Free energy of the four-level solid-on-solid model on the kagome lattice

The infinite kagome lattice has sites A, B and C in each cell (x,y). The bonds are A–B, A–B(−1,0), A–C, A–C(0,−1), B–C, B–C(1,−1) and their translates, where a bare letter means cell 0. Each site has a height h = 0 to 3, with steps gᵢⱼ = |hᵢ − hⱼ|, and eᵢ is 1 at either wall (h = 0 or 3) and 0 between them. The Boltzmann weight has a factor (1/2)^gᵢⱼ for each bond and (2/3)^eᵢ for each site. Z sums these weights on a box of N sites with free boundaries. Bound p = lim (ln Z)/N, which is −βf per site.

Bounds are rounded outwards (lower ones down, upper ones up). Gaps and percentages come from the printed numbers.

Give the states 0, 1, 2, 3 independent probabilities (1/205, 19/205, 176/205, 9/205) on every site. By Gibbs–Bogoliubov, p is at least any state's entropy plus its mean log weight, here 0.5146 + 0.5395 ln(1/2) + (2/41) ln(2/3), so p ≥ 0.1208.

Order the sites by y, then x, then letter, and write the weight as a product of one factor W per site, which depends on that site and on a few earlier ones, its shield. Summing over the last site turns its W into a number R(shield), and so on backwards, so each site multiplies Z by between min R and max R. Moving a positive factor from some sites in one W to their translates in another leaves p unchanged, and can make R more even. Each site is numbered 0, and its shield 1, 2, … is the first k of its list.
A: B(−1,0), C(0,−1), C(1,−1), C(−1,0), C(2,−1)
B: A, C(1,−1), C(2,−1), C(−1,0), C(3,−1)
C: B, A, C(−1,0), C(2,−1), C(−2,0)
Shield states are listed up to reflecting the heights.

With nothing moved, only the sites that interact with site 0 matter.
A: W = (1/2)^(g₀₁ + g₀₂) · (2/3)^e₀, so R(00) = 2/3 + 1/4 + 1/16 + 1/96 = 95/96, R(01) = R(10) = 1/3 + 1/2 + 1/8 + 1/48 = 47/48, R(02) = R(13) = 1/6 + 2×1/4 + 1/24 = 17/24, R(03) = 2×1/12 + 2×1/8 = 5/12, R(11) = 1/6 + 1 + 1/4 + 1/24 = 35/24, R(12) = 2×1/12 + 2×1/2 = 7/6.
B: W = (1/2)^(g₀₁ + g₀₂) · (2/3)^e₀, so R(00) = 2/3 + 1/4 + 1/16 + 1/96 = 95/96, R(01) = R(10) = 1/3 + 1/2 + 1/8 + 1/48 = 47/48, R(02) = R(13) = 1/6 + 2×1/4 + 1/24 = 17/24, R(03) = 2×1/12 + 2×1/8 = 5/12, R(11) = 1/6 + 1 + 1/4 + 1/24 = 35/24, R(12) = 2×1/12 + 2×1/2 = 7/6.
C: W = (1/2)^(g₀₁ + g₀₂) · (2/3)^e₀, so R(00) = 2/3 + 1/4 + 1/16 + 1/96 = 95/96, R(01) = R(10) = 1/3 + 1/2 + 1/8 + 1/48 = 47/48, R(02) = R(13) = 1/6 + 2×1/4 + 1/24 = 17/24, R(03) = 2×1/12 + 2×1/8 = 5/12, R(11) = 1/6 + 1 + 1/4 + 1/24 = 35/24, R(12) = 2×1/12 + 2×1/2 = 7/6.
Hence 5/12 × 5/12 × 5/12 ≤ e^(3p) ≤ 35/24 × 35/24 × 35/24, and −0.876 ≤ p ≤ 0.378.

At k = 2, move factors from 1 of A to 0 of B; 2 of A to 0 of C; 1 of B to 0 of A; 2 of B to 0 of C; 2 of C to 0 of A; 1 of C to 0 of B and 1,2 of A to 0,2 of B.
A: W = (1/2)^(g₀₁ + g₀₂) · (2/3)^e₀ · (5/3)^(e₁ + e₂) · (5/9)^(2e₀) · (7/6)^g₁₂, so R(00) = 0.572 + 0.694 + 0.174 + 0.009 = 1.449, R(01) = R(10) = 0.200 + 0.972 + 0.243 + 0.013 = 1.428, R(02) = R(13) = 0.117 + 2×0.567 + 0.029 = 1.280, R(03) = 2×0.1135 + 2×0.5514 ≈ 1.330, R(11) = 0.051 + 1 + 0.250 + 0.013 = 1.314, R(12) = 2×0.0300 + 2×0.5833 ≈ 1.227.
B: W = (1/2)^(−e₂ + g₀₁ + g₀₂) · (2/3)^e₀ · (3/5)^e₀ · (9/5)^(−e₀ + e₁) · (6/7)^g₀₂, so R(00) = 0.8000 + 0.7714 + 0.1653 + 0.0079 ≈ 1.745, R(01) = 1.273, R(02) = 0.9306, R(03) = 0.0630 + 0.3306 + 0.3857 + 0.1000 = 0.8793, R(10) = 1.272, R(11) = 1.272, R(12) = 0.9728, R(13) = 0.9245.
C: W = (1/2)^(e₀ + g₀₁ + g₀₂) · (2/3)^e₀ · (3/5)^e₀ · (9/5)^(e₁ + e₂), so R(00) = 0.648 + 0.810 + 0.203 + 0.010 = 1.671, R(01) = R(10) = 0.180 + 0.900 + 0.225 + 0.011 = 1.316, R(02) = R(13) = 0.090 + 2×0.450 + 0.023 = 1.013, R(03) = 2×0.0810 + 2×0.4050 = 0.9720, R(11) = 0.050 + 1 + 0.250 + 0.013 = 1.313, R(12) = 2×0.025 + 2×0.500 = 1.050.
Hence, rounding outwards, 1.226 × 0.8793 × 0.9720 ≤ e^(3p) ≤ 1.449 × 1.745 × 1.671, and 0.015 ≤ p ≤ 0.481.

Next, arbitrary moved factors are optimized for each side separately, the lower one by a local search. The upper bound is then the Markov entropy decomposition, which replaces the entropy per site by that of a site given its shield. Gaps are relative to Δ = p + 0.5493, the gain over uniformly random states, which is 0.746 at the midpoint of the best bounds.
k | shield states | p ≥ | p ≤ | gap/Δ | time
2 | 24 | 0.163 | 0.264 | 14% | 0.3 s
3 | 96 | 0.179 | 0.214 | 4.7% | 0.5 s
4 | 384 | 0.185 | 0.207 | 2.9% | 2 s
5 | 1,536 | 0.1916 | 0.2016 | 1.3% | 6 s

Adding C(1,−1) for A, C(2,−1) for B and C(−1,0) for C at k = 3 divides the gap by 2.9, while adding C(−1,0) for A, C(−1,0) for B and C(2,−1) for C at k = 4 removes 37% of it. The Bethe approximation, 0.1673, lies 3.3% of Δ below the best lower bound. At k = 4, the upper bound is 0.378 with nothing moved, 0.298 with one-site factors, 0.208 with pairs and 0.207 with triples, as with all factors.

The local distribution that attains the k = 5 upper bound has, uncertified, ⟨gᵢⱼ⟩ = 0.361 and ⟨eᵢ⟩ = 0.070, against 0.270 and 0.049 in the product state. With the weight (2/3)^(eᵢ) changed to w^(eᵢ), w = 8/15 gives p ≤ 0.1887 and w = 5/6 gives p ≤ 0.2211. As p is convex in ln w, with slope ⟨eᵢ⟩, chords to p ≥ 0.1916 prove 0.01 ≤ ⟨eᵢ⟩ ≤ 0.14, averaged over sites.